Temple and Schur bounds for Mn₅ as a cubane with a dangling site

Sites 1, 2, 3, 4 are Mn²⁺ (s = 5/2); site 5 is Mn³⁺ (s = 2). H = Σ J Sᵢ·Sⱼ over 7 bonds (model values, cm⁻¹):
J = 6 on 4–5
J = 3 on 1–3, 1–4, 2–3, 2–4, 3–4
J = 2 on 1–2
Bound E(S), the lowest energy of total spin S, and find the ground state's spin.

Bounds are rounded outwards (lower ones down, upper ones up), and the squared elements w and the terms of Schur's sum are rounded up. Errors and differences come from the printed numbers.

With S(…) summing spins, H is H₀ = 2 S₁·S₂ + 3 S(1,2)·S₃ + 3 S(1,2,3,5)·S₄ plus V = 3 S₄·S₅. If S(1,2), S(1,2,3) and S(1,2,3,5) have spins a, b and c, H₀ has Kambe's levels ε = −0.5 a(a+1) + 1.5 b(b+1) − 1.5 c(c+1) + 1.5 S(S+1) − 43.75. Also 3 S₄·S₅ ≥ −3×2×(5/2 + 1) = −21.

By Weyl, a sector's nth level is at least its nth ε − 21; ρ is this bound for n = 2. Its first Kambe state has ⟨H⟩ = η ≥ E, where each bond of V adds J × projection factors × the dot product of the groups it joins. V's squared elements w to other states follow from 6j symbols, and only nonzero ones are listed. Temple gives E ≥ η − Σw/(ρ − η) if η < ρ. The Schur complement gives E ≥ L if L < ρ and Σ w/(ε − 21 − L) ≤ η − L.

S = 2, 90 multiplets: (a, b, c) = (5, 5/2, 9/2) at ε = −73.75, (4, 5/2, 9/2) at −68.75, (3, 5/2, 9/2) at −64.75, (5, 7/2, 9/2) at −63.25, …
  η = −73.75 + 3×(4/9)×(−55/4) = −1105/12, between −92.0834 and −92.0833, and ρ = −89.75.
  To (5, 5/2, 7/2) at −60.25: w = 3²×125/81 < 13.89
  Temple: E ≥ −92.0834 − 13.89/2.3333 ≥ −98.037, worse than Weyl's −94.75.
  Schur: L = −93.242 works, as 13.89/11.992 ≤ 1.1583 ≤ 1.1586.

S = 3, 105 multiplets: (a, b, c) = (5, 7/2, 11/2) at ε = −70.75, (4, 7/2, 11/2) at −65.75, (5, 5/2, 9/2) at −64.75, (3, 7/2, 11/2) at −61.75, …
  η = −70.75 + 3×(4/11)×(−65/4) = −3893/44, between −88.4773 and −88.4772, and ρ = −86.75.
  To (5, 7/2, 9/2) at −54.25: w = 3²×252/121 < 18.75
  Temple: E ≥ −88.4773 − 18.75/1.7272 ≥ −99.334, worse than Weyl's −91.75.
  Schur: L = −89.769 works, as 18.75/14.519 ≤ 1.2915 ≤ 1.2917.

S = 1, 60 multiplets: (a, b, c) = (4, 3/2, 7/2) at ε = −68.75, (5, 5/2, 7/2) at −66.25, (3, 3/2, 7/2) at −64.75, (2, 3/2, 7/2) at −61.75, …
  η = −68.75 + 3×(4/7)×(−45/4) = −2465/28, between −88.0358 and −88.0357, and ρ = −87.25.
  To (4, 3/2, 5/2) at −58.25: w = 3²×40/49 < 7.347
  Temple: E ≥ −88.0358 − 7.347/0.7857 ≥ −97.387, worse than Weyl's −89.75.
  Schur: L = −88.805 works, as 7.347/9.555 ≤ 0.769 ≤ 0.7692.

Diagonalization certifies −92.7840 ≤ E(2) ≤ −92.7839. Errors from that upper end, relative to η − E ≈ −92.0833 + 92.7839 = 0.7006, with Schur and Ritz keeping the lowest Kambe states exactly:
  Weyl: ≥ −94.75 (281%)
  Temple: ≥ −98.037 (750%)
  1 to 5 states: ≥ −93.242 (65%), ≤ −92.0833 (100%)
  10 to 16 states: ≥ −92.812 (4.0%), ≤ −92.743 (5.8%)
Second-order perturbation theory, −92.0833 − 13.89/13.5 ≈ −93.112, is too low by 47% of η − E.

For other spins Weyl gives E(4) ≥ −85.75 from (5, 9/2, 13/2), E(0) ≥ −82.75 from (3, 1/2, 5/2), E(5) ≥ −76.75 from (5, 11/2, 15/2), and no less for the rest. So S = 2 is lowest, by between −89.769 + 92.7839 = 3.0149 and −88.4772 + 92.784 = 4.3068 cm⁻¹.